Quantum Max Cut on a polyhedron of 4 triangles and 4 quadrilaterals, with weights

On 8 qubits, hᵢⱼ = (1 − SWAPᵢⱼ)/2 projects on a singlet. Bound the top eigenvalue λ of Σ w hᵢⱼ over the 14 edges:
w = 3 on 1–2, 1–7, 1–8, 2–3, 2–4, 3–5, 4–5, 5–6, 6–7, 6–8
w = 2 on 3–4, 3–8, 4–7, 7–8

Bounds are rounded outwards (lower ones down, upper ones up). Percentages come from the printed bounds, and the share of λ that the matching achieves is rounded down.

Any state's score bounds λ from below. A maximum cut, {1,3,4,6} | {2,5,7,8}, misses 3–4, 7–8, and scores 34/2 as a product state. Singlets on the matching 1–8, 2–4, 3–5, 6–7 leave 1/4 on the other edges, and score 12 + 26/4 = 18.5.

From above, a star of d edges has Σh ≤ (d+1)/2, so the positive parts of 2⟨h⟩ − 1 form a fractional matching. Its dual, yᵢ + yⱼ ≥ w with y = 2 on {1,3,4,6} and 1 on {2,5,7,8}, gives λ ≤ (38 + 12)/2 = 25.

Squares of Hermitian operators are nonnegative, and expand by h² = h and {hᵢⱼ, hᵢₖ} = (hᵢⱼ + hᵢₖ − hⱼₖ)/2. Images are under the 8 symmetries generated by (3 4)(7 8), (1 2)(3 7)(4 8)(5 6) and (1 5)(2 6)(3 7)(4 8).
  (7 − 3h₁₂ − 4(h₁₇ + h₁₈))² = 49 − 21h₁₂ − 26(h₁₇ + h₁₈) − 6(h₂₇ + h₂₈) − 8h₇₈, weight 6, 4 images
  (6 − 3(h₁₇ + h₄₇ + h₆₇) − h₇₈)² = 36 − 16.5(h₁₇ + h₄₇ + h₆₇) − 6.5h₇₈ − 4.5(h₁₄ + h₁₆ + h₄₆) − 1.5(h₁₈ + h₄₈ + h₆₈), weight 5, 4 images
  (3 − 2(h₁₇ + h₁₈ + h₇₈))² = 9 − 6(h₁₇ + h₁₈ + h₇₈), weight 1, 4 images
The weighted sum is ≥ 0, with constant 4×6×49 + 4×5×36 + 4×9 = 1932. Dropping non-edges, each coefficient of −h should reach 84w:
  1–2, 5–6: 2×6×21 = 252
  8 edges like 1–7: 6×26 + 5×16.5 + 5×1.5 + 6 = 252
  3–4, 7–8: 2×6×8 + 2×5×6.5 + 2×6 = 173
  3–8, 4–7: 2×5×16.5 = 165, short by 3 each
Since h ≤ 1, λ ≤ (1932 + 6)/84 < 23.0715.

Diagonalization certifies 22.30962 ≤ λ ≤ 22.30963. Measured from the lower end, the stars are 12% off and these squares 3.4%. At level k of a hierarchy, a semidefinite program finds the best sum of squares of degree-k polynomials in Paulis or swaps:
  Pauli level 1 (8 moments): λ ≤ 32.0001, 43% off
  swap level 1 (50 moments): λ ≤ 22.4659, 0.70% off
  Pauli level 2 (50 moments): λ ≤ 22.3603, 0.23% off
  swap level 1 plus products of two edges (131 moments, 0.2 s): λ ≤ 22.30963, <0.001% off

Uncertified ⟨h⟩ at swap level 1 (in brackets, the top eigenstate), for one edge of each symmetry class: 0.63 (0.62) on 1–2, 0.67 (0.66) on 1–7, 0.05 (0.04) on 3–4, 0.64 (0.63) on 3–8.

Total spin 4 scores 0. For each lower total spin S, the top eigenvalue, and its bound from swap level 1 with ⟨hS²⟩ = S(S+1)⟨h⟩ imposed:
  S = 3, irrep [7,1], dimension 8 − 1 = 7: x/2 ≈ 8.541, where x² − 22x + 84 = 0; bound 8.547
  S = 2, irrep [6,2], dimension 28 − 8 = 20: 15.498; bound 15.721
  S = 1, irrep [5,3], dimension 56 − 28 = 28: 19.966; bound 20.260
  S = 0, irrep [4,4], dimension 70 − 56 = 14: 22.310; bound 22.465
Only S = 0 has a bound reaching λ.

By the printed squares alone, the matching achieves 18.5/23.0715 ≥ 80.1% of λ.